Building the Kantorovich potential of three electrons on 10 sites of a square lattice

A finite lattice model has three electrons, at most one per site. The sites are A (0,0), B (1,0), C (2,0), D (3,0), E (4,0), F (0,1), G (1,1), H (3,1), J (1,2), K (3,2):

  A B C D E
  F G   H
    J   K

The Coulomb pair energy 60/r is rounded to w = 60, 42, 30, 27, 21, 20, 19, 17, 15, 15 at squared distances r² = 1, 2, 4, 5, 8, 9, 10, 13, 16, 17. The mean occupations are ρ = A 0.3, B 0.6, C 0.3, D 0.2, E 0.1, F 0.3, G 0.6, H 0.2, J 0.3, K 0.1. A plan is a mixture of configurations (lists of occupied sites) with these means, and V is the least mean repulsion of any plan. No quantum state with these occupations has less.

The pair energies are
   B  C  D  E  F  G  H  J  K
A 60 30 20 15 60 42 19 27 17
B    60 30 20 42 60 27 30 21
C       60 30 27 42 42 27 27
D          60 19 27 60 21 30
E             15 19 42 17 27
F                60 20 42 19
G                   30 60 27
H                      27 60
J                         30

Given any potential u on the sites, call a configuration's repulsion minus its sum of u its net energy. If c is the lowest of the 120 net energies, averaging gives V ≥ c + Σ u_i ρ_i. Start from u = 0. The lowest configurations are AEJ, AEK, so V ≥ c = 15 + 27 + 17 = 59.

If every lowest configuration has at most k electrons in a set S, but ρ(S) > k, raising u on S by δ gains δ(ρ(S) − k), until a fuller configuration ties. Each step scans many sets for an S with a large gain. It lists the configurations that are lowest, then one that ties with them soonest and its present net energy. A site written twice counts double, and is raised by 2δ.
1. S = ABCFGH has ρ = 2.3 but gets 1 from AEJ, AEK. CEF has 2 there, at 72, so δ = 13. Now u = (13, 13, 13, 0, 0, 13, 13, 13, 0, 0), c = 46, V ≥ 75.9.
2. S = BCDG has ρ = 1.7 but gets at most 1 from AEJ, AEK, CEF. ADG has 2 there, at 89 − 13 − 13 = 63, so δ = 17. Now u = (13, 30, 30, 17, 0, 13, 30, 13, 0, 0), c = 29, V ≥ 87.8.
3. S = ABCFGJ has ρ = 2.4 but gets 2 from ADG, CEF. ACG has 3 there, at 114 − 13 − 30 − 30 = 41, so δ = 12. Now u = (25, 42, 42, 17, 0, 25, 42, 13, 12, 0), c = 5, V ≥ 92.6.
4. S = BGHJK has ρ = 1.8 but gets at most 1 from ACG, ACJ, ADG, CEF. BFH has 2 there, at 89 − 42 − 25 − 13 = 9, so δ = 4. Now u = (25, 46, 42, 17, 0, 25, 46, 17, 16, 4), c = 1, V ≥ 95.8.
5. S = ABFGJ has ρ = 2.1 but gets 2 from ACG, ACJ, ADG, BFH. BFJ has 3 there, at 114 − 46 − 25 − 16 = 27, so δ = 26. Now u = (51, 72, 42, 17, 0, 51, 72, 17, 42, 4), c = −51, V ≥ 98.4.
6. S = BG has ρ = 1.2 but gets at most 1 from ACG, ACJ, ADG, BFH, BFJ. BEG has 2 there, at 99 − 72 − 72 = −45, so δ = 6. Now u = (51, 78, 42, 17, 0, 51, 78, 17, 42, 4), c = −57, V ≥ 99.6.
7. S = CDEFGHJK has ρ = 2.1 but gets 2 from ACG, ADG, BEG, BFH, BFJ. CFG has 3 there, at 129 − 42 − 51 − 78 = −42, so δ = 15. Now u = (51, 78, 57, 32, 15, 66, 93, 32, 57, 19), c = −87, V ≥ 101.1.
8. S = K has ρ = 0.1 but gets none from ACG, ADG, BEG, BFH, BFJ, CFG. BGK has 1 there, at 108 − 78 − 93 − 19 = −82, so δ = 5. Now u = (51, 78, 57, 32, 15, 66, 93, 32, 57, 24), c = −87, V ≥ 101.6.
9. S = BCDGHJ has ρ = 2.2 but gets 2 from ACG, ADG, BEG, BFH, BFJ, BGK, CFG. BDG has 3 there, at 117 − 78 − 32 − 93 = −86, so δ = 1. Now u = (51, 79, 58, 33, 15, 66, 94, 33, 58, 24), c = −89, V ≥ 101.8.
10. S = ACDEEFGHHJJKK has ρ = 3.1 but gets at most 3 from ACG, ADG, BDG, BDJ, BEG, BFH, BFJ, BGH, BGK, CFG. AGH has 4 there, at 91 − 51 − 94 − 33 = −87, so δ = 2. Now u = (53, 79, 60, 35, 19, 68, 96, 37, 62, 28), c = −95, V ≥ 102.

The lowest configurations can now be mixed into ρ, and such a plan attains the bound:
probability | configuration | repulsion | sum of u
0.2 | ACG | 30 + 42 + 42 = 114 | 209
0.2 | BDJ | 30 + 30 + 21 = 81 | 176
0.1 | AGH | 42 + 19 + 30 = 91 | 186
0.1 | BEG | 20 + 60 + 19 = 99 | 194
0.1 | BFH | 42 + 27 + 20 = 89 | 184
0.1 | BFJ | 42 + 30 + 42 = 114 | 209
0.1 | BGK | 60 + 21 + 27 = 108 | 203
0.1 | CFG | 27 + 42 + 60 = 129 | 224
Hence V = 0.2·114 + 0.2·81 + 0.1·91 + 0.1·99 + 0.1·89 + 0.1·114 + 0.1·108 + 0.1·129 = 102, which is 54.24 below the mean field, Σ_{i<j} w_ij ρ_i ρ_j = 156.24. Relative to that 54.24, the gap was 79% initially, 26% after step 2, 6.6% after step 5, 0.74% after step 8 and 0.37% after step 9.